A spin-1 Coulomb problem with Rashba coupling, in a Zeeman field

In effective atomic units, H = ½p² + 2(S_xp_y − S_yp_x) − 0.25S_z − 1/r, with spin-1 matrices S. Enclose E, the lowest level with J_z = L_z + S_z = 2, in the 2D continuum.

Bounds, including intermediate ones, are rounded outwards (lower ones down, upper ones up), and each ε up to which W ≥ 0 is proved is rounded down. Gaps and percentages come from the printed numbers.

Without the attraction, H₀ has the lowest band ½p² − √((2p_y)² + (2p_x)² + 0.25²). At its minimum the spin makes an angle with the field whose cosine is 0.0625, and the energy is E₀ = −2²/2 − 0.25²/8 = −257/128.

Absorbing the coupling into a matrix gauge field costs at most (4 + 4)/2, so the diamagnetic inequality gives E ≥ −2 − 4 − 0.25 = −6.25. Giving 0.125p² to the attraction puts its lowest level in this sector, n = 3/2, at −(2/9)/0.25. Then the band of H₀ − 0.125p² starts at −2²/1.5 − 0.75·0.25²/8 ≥ −2.6726. Together, E ≥ −3.5615. From above, the trial function r e^(−λr) with n, m, spin = 3/2, 1, +1 has ⟨H⟩ = 0.5λ² − (2/3)λ − 0.25, and λ = 0.67 gives E ≤ −0.4722.

To prove E ≥ ε, show that H − ε has no negative eigenvalue. For a share t of the kinetic energy, write H − ε = [t(p² + λ²)/2 − 1/r] + W. The bracket is diagonal in the Sturmians, which are Coulomb functions with the common exponent λ and ⟨1/r⟩ = 1. Its entries are tλn − 1, with n = radial nodes + |m| + ½, so only the first few are negative. If W ≥ 0, then W ≥ WP(PWP)⁻¹PW for any projector P (Aronszajn), and with P on a few Sturmians that leaves a finite matrix. For one function φ, with w = ⟨s, Wφ⟩ on each Sturmian s, the determinant changes sign, so that one negative eigenvalue is lifted, if ⟨φ, Wφ⟩ + Σw²/(tλn − 1) < 0. Sturmians left out of a table have w = 0.

Take t = 0.2, λ = 2.5 and ε = −3.14. Then the band of H₀ − 0.1p² starts at −2²/1.6 − 0.8·0.25²/8 = −2.50625. That is at least ε + tλ²/2 = −2.515, so W ≥ 0. For the single Sturmian φ with n, m, spin = 3/2, 1, +1,
  Wφ = [3/r + 0.015 + 2(S_xp_y − S_yp_x) − 0.25S_z]φ.
The table has each operator's element between s and φ at λ = 1. By scaling, w is their sum with the weights 0.015/2.5 = 0.006, 2 and −0.25/2.5 = −0.1, plus 3 for s = φ.
s (n, m, spin) | overlap | S_xp_y − S_yp_x | S_z | w | tλn − 1 | w²/(tλn − 1)
3/2, 1, +1 | 3/2 | 0 | 3/2 | 2.859 | −0.25 | −32.70
5/2, 1, +1 | −√3/2 | 0 | −√3/2 | 0.08141 | 0.25 | 0.027
5/2, 2, 0 | 0 | √6/2 | 0 | 2.449 | 0.25 | 23.99
The last column and ⟨φ, Wφ⟩ = 2.859 add up to −5.8 < 0. That lifts the bracket's only negative entry, so E ≥ −3.14.

A mixture φ = Σ c·s does better, at t = 0.17, λ = 2.5 and ε = −3.01. Then the band of H₀ − 0.085p² starts at −2²/1.66 − 0.83·0.25²/8 ≥ −2.41613. That covers ε + tλ²/2 = −2.47875. With ⟨X⟩ for ⟨s, Xφ⟩ at λ = 2.5,
  w = ⟨s, Wφ⟩ = 2.075·n·c − 0.115⟨1⟩ + 2⟨S_xp_y − S_yp_x⟩ − 0.25⟨S_z⟩.
s (n, m, spin) | c | ⟨1⟩ | ⟨S_xp_y − S_yp_x⟩ | ⟨S_z⟩ | w | tλn − 1 | w²/(tλn − 1)
3/2, 1, +1 | 5 | 3.0000 | −2.4495 | 3.0000 | 9.5685 | −0.3625 | −252.57
5/2, 1, +1 | 0 | −1.73205 | 0 | −1.73205 | 0.63220 | 0.0625 | 6.3948
5/2, 2, 0 | −2 | −2.0000 | 6.1237 | 0 | 2.1024 | 0.0625 | 70.721
7/2, 1, +1 | 0 | 0 | 1.0000 | 0 | 2.0000 | 0.4875 | 8.2051
7/2, 2, 0 | 0 | 0.89443 | 0 | 0 | −0.10286 | 0.4875 | 0.0217
7/2, 3, −1 | 0 | 0 | −3.8730 | 0 | −7.7460 | 0.4875 | 123.08
Here Σ cw = 43.64 and the last column sums to −44.15. Their total is negative, so E ≥ −3.01.

Now P takes all Sturmians with n ≤ N. The upper bound is Rayleigh–Ritz's in the same shells, with its own λ, and both are checked in interval arithmetic.
N | functions | λ | t | lower | upper | gap/binding | seconds, given λ
3/2 | 1 | 2.5 | 0.2 | −3.14 | −0.4 | 3.5 | 0.009
5/2 | 3 | 2.4 | 0.18 | −2.97 | −1.7 | 1.6 | 0.009
7/2 | 6 | 2.4 | 0.162 | −2.861 | −2.66 | 0.26 | 0.01
11/2 | 12 | 2.4 | 0.152 | −2.808 | −2.777 | 0.039 | 0.01
15/2 | 18 | 2.4 | 0.15 | −2.7972 | −2.7930 | 0.0053 | 0.009
21/2 | 27 | 2.4 | 0.15 | −2.795553 | −2.79535 | 2.6e-4 | 0.009
29/2 | 39 | 2.4 | 0.15 | −2.7954776 | −2.7954749 | 3.4e-6 | 0.01
41/2 | 57 | 2.4 | 0.15 | −2.7954765434 | −2.7954765399 | 4.4e-9 | 0.01
The binding energy obeys 0.7876640399 ≤ E₀ − E ≤ 0.7876640434, and relative gaps use its lower end. The earlier lower bounds fall short of the best upper one by 439% (diamagnetic inequality), 97.3% (shared kinetic energy), 44% (one-function projection) and 27% (mixture).

Perturbation theory from −2/9 adds −0.25 at first order, and −4 (|m| = 2) at second order. Its total, −4.47, is below the best lower bound by 213% of the binding energy.

At N = 21/2 and λ = 2.4, a small t leaves more Sturmians with tλn < 1, and a large t makes W ≥ 0 fail sooner:
t | 1/(tλ) | W ≥ 0 is proved up to ε = | lower
0.01 | 41.7 | −2.0568 | none found
0.04 | 10.4 | −2.2061 | −2.816
0.08 | 5.21 | −2.4116 | −2.79612
0.15 | 2.78 | −2.7916 | −2.795553
0.29 | 1.44 | −3.6577 | −3.658

The best Ritz function's moments (uncertified), with the first trial's in brackets, are ⟨1/r⟩ ≈ 1.00 (0.447), ⟨r⟩ ≈ 1.24 (2.99), ⟨S_xp_y − S_yp_x⟩ ≈ −2.26 (0) and ⟨S_z⟩ ≈ 0.139 (1.00). The weights of abs(m) = 1, 2 and 3 are 0.3283, 0.4828 and 0.1889.

Other levels, bounded the same way:
sector | level | lower | upper | level − E ≥ | ≤
J_z = 1 | 1 | −4.38609 | −4.38608 | −1.59062 | −1.59060
J_z = 0 | 1 | −5.04203 | −5.04202 | −2.24656 | −2.24654
J_z = −1 | 1 | −4.15702 | −4.15701 | −1.36155 | −1.36153

The sector's lowest level of H + gS_z is concave in g, and its slope is the mean ⟨S_z⟩. So the chords between lower bounds at ±g and E ≤ −2.7954765399 enclose that mean.
g | lower at g | lower at −g | mean ≥ | ≤
0.07 | −2.7862975131 | −2.8058048984 | 0.131 | 0.148
0.007 | −2.7945068600 | −2.7964577203 | 0.1385 | 0.1402
0.0008 | −2.7953651407 | −2.7955880963 | 0.13924 | 0.13945